Two-dimensional H in an anisotropic trap, odd in x and z: a lower bound from the local energy, built term by term

An electron moves in the xz plane at distance r from a charge 1 fixed at the origin, and at distance ρ from the z axis. A harmonic trap centred on the origin has frequency 0.05 along z and 0.015 across. E is the lowest level that is odd in x and z. In atomic units
  H = −∇²/2 + V, with V = −1/r + 9ρ²/80000 + z²/800.
A large variational calculation gives E ≈ −0.049373 (computed). The task is to prove a lower bound without a basis set.

The configurations are 0 ≤ ρ ≤ r, and V = −1/r + r²/800 − 91ρ²/80000. The lowest state is unique and has no nodes beyond those that its symmetry forces, so it is χ times a function of r and ρ², where χ = xz. As ∇²χ = 0, ∇²(χf) = χΔf, where Δf = ∇²f + 2∇χ·∇f/χ. Then, off the axis,
  |∇r|² = 1, |∇ρ|² = 1, ∇r·∇ρ = ρ/r, Δr = 5/r, Δρ = 2/ρ.

The local energy of φ = χ exp(−S) is
  W = Hφ/φ = V + ΔS/2 − |∇S|²/2.
For any state ψ of this form, integration by parts gives ⟨ψ|H − W|ψ⟩ = ∫|∇ψ − ψ∇φ/φ|²/2 ≥ 0, so E ≥ inf W (Barta's inequality). Here S must be finite inside the region. It may have cusps, but no kink across a line, which would add a delta function to W. W is concave in the coefficients of S, so optimizing them is a convex problem with one constraint for each configuration, and only a few constraints are active. Adding a multiple of f to S changes W at the rate Δf/2 − ∇S·∇f. It can raise the best bound by at most its coefficient times the sum of these rates, weighted by the active constraints' Lagrange multipliers. Limits are for ε → 0⁺. Where W diverges, the constraint is that its leading coefficient is not negative, and the rates are those of that coefficient. The rates use the printed coefficients. Multipliers and optimized values are only computed. The multipliers add up to 1, apart from those where W diverges, and negligible ones are left out. “Proved” means that W ≥ the bound, with its denominators cleared, was verified rigorously for all configurations by Bernstein subdivision. Proved bounds are rounded down, and the gaps and their percentages come from the bounds and E as printed.

Start with S = αr, for which
  W = (5α − 2)/(2r) − α²/2 + r²/800 − 91ρ²/80000.
With α = 0.42, E ≥ −0.076 is proved, which leaves a gap of 0.027 to the computed E.
At the optimum, the active constraint is:
  (1) r = 6, ρ = 6 (perpendicular to the axis): W = −α²/2 + 5α/12 − 9757/60000, multiplier 1
Constraint (1) lies on r = ρ, where
  W = (5α − 2)/(2ρ) − α²/2 + 9ρ²/80000.

Each new term comes from a scan of simple ones, with constants sized from the variational wave function. Every candidate in turn is added, with all the coefficients roughly optimized, and one is picked by how much of the gap it closes, with a penalty for a long Δf. The other candidates shown are sampled afterwards, favouring those that gain, but leaving out any that beat it or nearly tie. Pairs of the candidates shown are tried too, though some may be skipped. A pair is kept only if it looks clearly better than those tried that include the term picked and have no tiny coefficient. The search also tries dropping a term that it added earlier, or changing any constant in it. These tries are reported only when they are adopted.

Round 1. About 70 candidates are tried for a term βf, including these:
  f = r(r² − ρ²)/(5 + r), Δf = 15r/(5 + r) − 9ρ²/(r(5 + r)) − 11r²/(5 + r)² + 11ρ²/(5 + r)² + 2r³/(5 + r)³ − 2rρ²/(5 + r)³.
  f = ln(5 + r), Δf = 5/(r(5 + r)) − 1/(5 + r)².
  f = ln(50 + ρ²), Δf = 6/(50 + ρ²) − 4ρ²/(50 + ρ²)².
  f = ln(20 + r), Δf = 5/(r(20 + r)) − 1/(20 + r)².
  f = ρ⁶/r⁵, Δf = 42ρ⁴/r⁵ − 55ρ⁶/r⁷.
With all the coefficients optimized again:
  f | rate at (1) | best β | bound
  r(r² − ρ²)/(5 + r) | 1.6 | 0.014 | −0.0534
  ln(5 + r) | −0.0044 | −0.19 | −0.0751
  ln(50 + ρ²) | −0.033 | −0.32 | −0.0663
  ln(20 + r) | −0.00087 | −1.9 | −0.0745
  ρ⁶/r⁵ | −1.5 | −0.014 | −0.0650
Keep r(r² − ρ²)/(5 + r), so that S = αr + βr(r² − ρ²)/(5 + r).
With β = 0.014 and α = 0.433, E ≥ −0.0535 is proved, which leaves a gap of 0.0041.
At the optimum, the active constraints are:
  (1) r = 4.7, ρ = 4.7 (perpendicular to the axis): multiplier 0.51
  (2) r = 5.8, ρ = 0 (along the axis): multiplier 0.49
Constraint (2) lies on ρ = 0, where
  W = (5α − 2)/(2r) + r²/800 + 15βr/(2(5 + r)) − 11βr²/(2(5 + r)²) + βr³/(5 + r)³ − (α + 3βr²/(5 + r) − βr³/(5 + r)²)²/2.

Round 2. About 60 candidates are tried for a term γf, including these:
  f = r², Δf = 12.
  f = ρ²/(20 + r), Δf = 6/(20 + r) − 9ρ²/(r(20 + r)²) + 2ρ²/(20 + r)³.
  f = r²/(20 + r), Δf = 12/(20 + r) − 9r/(20 + r)² + 2r²/(20 + r)³.
  f = (r² − ρ²)/(20 + r), Δf = 6/(20 + r) − 9r/(20 + r)² + 9ρ²/(r(20 + r)²) + 2r²/(20 + r)³ − 2ρ²/(20 + r)³.
  f = ρ⁴/(2 + r)³, Δf = 20ρ²/(2 + r)³ − 39ρ⁴/(r(2 + r)⁴) + 12ρ⁴/(2 + r)⁵.
  f = ρ⁴/(2 + r)², Δf = 20ρ²/(2 + r)² − 26ρ⁴/(r(2 + r)³) + 6ρ⁴/(2 + r)⁴.
  f = (r² − ρ²)²/(2 + r)², Δf = 4(20r + 7r² + 13ρ² + 5rρ²)(r² − ρ²)/(r(2 + r)⁴).
With all the coefficients optimized again:
  f | rates at (1), (2) | weighted sum | best γ | bound
  r² | 1.9, −0.27 | 0.84 | 0.0031 | −0.0509
  ρ²/(20 + r) | −0.061, 0.12 | 0.028 | 0.026 | −0.0531
  r²/(20 + r) | 0.061, −0.020 | 0.021 | 0.092 | −0.0515
  (r² − ρ²)/(20 + r) | 0.121, −0.137 | −0.0054 | no gain (meaning under about 1% of what is left to gain)
  ρ⁴/(2 + r)³ | −0.34, 0 | −0.17 | −0.0022 | −0.0530
  ρ⁴/(2 + r)² | −1.4, 0 | −0.71 | −0.00035 | −0.0531
  (r² − ρ²)²/(2 + r)² | 0, −3.3 | −1.6 | −0.00054 | −0.0528
Keep r², so that S = αr + βr(r² − ρ²)/(5 + r) + γr².
With γ = 0.0031, β = 0.0135 and α = 0.4045, E ≥ −0.05098 is proved, which leaves a gap of 0.0016.
At the optimum, the active constraints are:
  (1) r = 7.9, ρ = 7.9 (perpendicular to the axis): multiplier 0.34
  (2) r = 6.91, ρ = 0.15 (at 1° to the axis): multiplier 0.34
  (3) r = 3.1, ρ = 3.1 (perpendicular to the axis): multiplier 0.32

Round 3. About 60 candidates are tried for a term δf, including these:
  f = r²ρ²/(10 + r²), Δf = 6r²/(10 + r²) + 20ρ²/(10 + r²) − 28r²ρ²/(10 + r²)² + 8r⁴ρ²/(10 + r²)³.
  f = rρ²/(2 + r), Δf = 6r/(2 + r) + 9ρ²/(r(2 + r)) − 11ρ²/(2 + r)² + 2rρ²/(2 + r)³.
  f = ρ⁴/r³, Δf = 20ρ²/r³ − 27ρ⁴/r⁵.
  f = ln(5 + r).
  f = (r² − ρ²)/(10 + r²), Δf = 6/(10 + r²) − 20r²/(10 + r²)² + 20ρ²/(10 + r²)² + 8r⁴/(10 + r²)³ − 8r²ρ²/(10 + r²)³.
  f = r²ρ²/(50 + r²), Δf = 6r²/(50 + r²) + 20ρ²/(50 + r²) − 28r²ρ²/(50 + r²)² + 8r⁴ρ²/(50 + r²)³.
With all the coefficients optimized again:
  f | rates at (1), (2), (3) | weighted sum | best δ | bound
  r²ρ²/(10 + r²) | −3.66, 2.48, 1.54 | 0.092 | 0.0014 | −0.05090
  rρ²/(2 + r) | −3.30, 2.32, 0.841 | −0.064 | −0.0015 | −0.05090
  ρ⁴/r³ | −0.90, 0.00068, −1.6 | −0.82 | −0.00096 | −0.05024
  ln(5 + r) | −0.0136, −0.0217, 0.0396 | 0.00067 | no gain
  (r² − ρ²)/(10 + r²) | 0.041, −0.068, 0.15 | 0.039 | 0.013 | −0.05063
  r²ρ²/(50 + r²) | −2.2, 1.5, 0.97 | 0.072 | 0.00051 | −0.05093
Keep ρ⁴/r³, so that S = αr + βr(r² − ρ²)/(5 + r) + γr² + δρ⁴/r³.
With δ = −0.001, γ = 0.0032, β = 0.01335 and α = 0.4023, E ≥ −0.05026 is proved, which leaves a gap of 0.00089.
At the optimum, the active constraints are:
  (1) r = 6.18, ρ = 4.43 (at 46° to the axis): multiplier 0.75
  (2) r = 9, ρ = 9 (perpendicular to the axis): multiplier 0.08
  (3) r = 6.7, ρ = 0.2 (at 2° to the axis): multiplier 0.08
  (4) r = 1.94, ρ = 1.8 (at 68° to the axis): multiplier 0.06
  (5) r = 1.33, ρ = 1.12 (at 57° to the axis): multiplier 0.03

Round 4. About 60 candidates are tried for a term ηf, including these:
  f = ln(50 + r²), Δf = 12/(50 + r²) − 4r²/(50 + r²)².
  f = (r² − ρ²)/(20 + r).
  f = r²ρ²/(10 + r²).
  f = r(r² − ρ²)/(20 + r), Δf = 15r/(20 + r) − 9ρ²/(r(20 + r)) − 11r²/(20 + r)² + 11ρ²/(20 + r)² + 2r³/(20 + r)³ − 2rρ²/(20 + r)³.
With all the coefficients optimized again:
  f | rates at (1), (2), (3), (4), (5) | weighted sum | best η | bound
  ln(50 + r²) | −0.011, −0.027, −0.027, 0.079, 0.093 | −0.0050 | −0.048 | −0.05014
  (r² − ρ²)/(20 + r) | −0.015, 0.10, −0.18, 0.12, 0.12 | −0.0069 | −0.012 | −0.05021
  r²ρ²/(10 + r²) | 0.17, −4.9, 2.4, 1.7, 1.1 | 0.063 | 0.0024 | −0.05020
  r(r² − ρ²)/(20 + r) | 0.042, 0.93, −1.1, 0.29, 0.23 | 0.042 | 0.0079 | −0.05006
Keep r(r² − ρ²)/(20 + r), so that S = αr + βr(r² − ρ²)/(5 + r) + γr² + δρ⁴/r³ + ηr(r² − ρ²)/(20 + r).
With η = 0.008, δ = −0.002, γ = 0.0033, β = 0.00959 and α = 0.40322, E ≥ −0.05009 is proved, which leaves a gap of 0.00072.
At the optimum, the active constraints are:
  (1) r = 6.03, ρ = 4.97 (at 56° to the axis): multiplier 0.84
  (2) r = 8.2, ρ = 0 (along the axis): multiplier 0.11
  (3) r = 1.23, ρ = 0.89 (at 46° to the axis): multiplier 0.05

Round 5. Try other constants in the term r(r² − ρ²)/(5 + r), written as r(r² − ρ²)/(k + r):
  k = 1: −0.04988
  k = 2: −0.04995
Keep k = 1, so that S = αr + βr(r² − ρ²)/(1 + r) + γr² + δρ⁴/r³ + ηr(r² − ρ²)/(20 + r).
With η = 0.016, δ = −0.0012, γ = 0.0033, β = 0.00422 and α = 0.4017, E ≥ −0.04989 is proved, which leaves a gap of 0.00052.
At the optimum, the active constraints are:
  (1) r = 5.85, ρ = 4.82 (at 55° to the axis): multiplier 0.85
  (2) r = 8, ρ = 0 (along the axis): multiplier 0.13
  (3) r = 0.6, ρ = 0.4 (at 42° to the axis): multiplier 0.02

Round 6. About 50 candidates are tried for a term ζf, including these:
  f = ρ²/(20 + r)², Δf = 6/(20 + r)² − 18ρ²/(r(20 + r)³) + 6ρ²/(20 + r)⁴.
  f = ln(5 + r).
  f = r²ρ²/(50 + r²).
  f = ρ²/(5 + r), Δf = 6/(5 + r) − 9ρ²/(r(5 + r)²) + 2ρ²/(5 + r)³.
  f = (r² − ρ²)²/(20 + r)³, Δf = (8000r + 20r² + 780ρ² − 7r³ + 27rρ²)(r² − ρ²)/(r(20 + r)⁵).
  f = ρ²/(50 + r²), Δf = 6/(50 + r²) − 20ρ²/(50 + r²)² + 8r²ρ²/(50 + r²)³.
  f = (r² − ρ²)/(2 + r), Δf = 6/(2 + r) − 9r/(2 + r)² + 9ρ²/(r(2 + r)²) + 2r²/(2 + r)³ − 2ρ²/(2 + r)³.
With all the coefficients optimized again:
  f | rates at (1), (2), (3) | weighted sum | best ζ | bound
  ρ²/(20 + r)² | −0.0014, 0.0038, 0.0063 | −0.00057 | −0.39 | −0.04972
  ln(5 + r) | −0.0085, −0.026, 0.66 | 0.0026 | 0.078 | −0.04974
  r²ρ²/(50 + r²) | 0.25, 1.7, 0.050 | 0.43 | 0.00060 | −0.04974
  ρ²/(5 + r) | −0.089, 0.23, 0.46 | −0.037 | −0.0072 | −0.04971
  (r² − ρ²)²/(20 + r)³ | 0.0034, −0.031, 0.00021 | −0.0011 | −0.065 | −0.04982
  ρ²/(50 + r²) | −0.016, 0.026, 0.055 | −0.0091 | −0.029 | −0.04973
  (r² − ρ²)/(2 + r) | 0.097, −0.59, 0.85 | 0.023 | 0.0063 | −0.04976
Keep ρ²/(5 + r), so that S = αr + βr(r² − ρ²)/(1 + r) + γr² + δρ⁴/r³ + ηr(r² − ρ²)/(20 + r) + ζρ²/(5 + r).
With ζ = −0.007, η = 0.0174, δ = −0.001, γ = 0.00364, β = 0.00319 and α = 0.403, E ≥ −0.04973 is proved, which leaves a gap of 0.00036.

In all, S = 0.403r + 0.00319r(r² − ρ²)/(1 + r) + 0.00364r² − 0.001ρ⁴/r³ + 0.0174r(r² − ρ²)/(20 + r) − 0.007ρ²/(5 + r)
gives E ≥ −0.04973. The gap is 1.3% of the first one. Optimized, all the terms give −0.04971, and leaving out one that was added earlier would give:
  without r(r² − ρ²)/(1 + r): −0.05075
  without r²: −0.0518
  without ρ⁴/r³: −0.04988
  without r(r² − ρ²)/(20 + r): −0.0519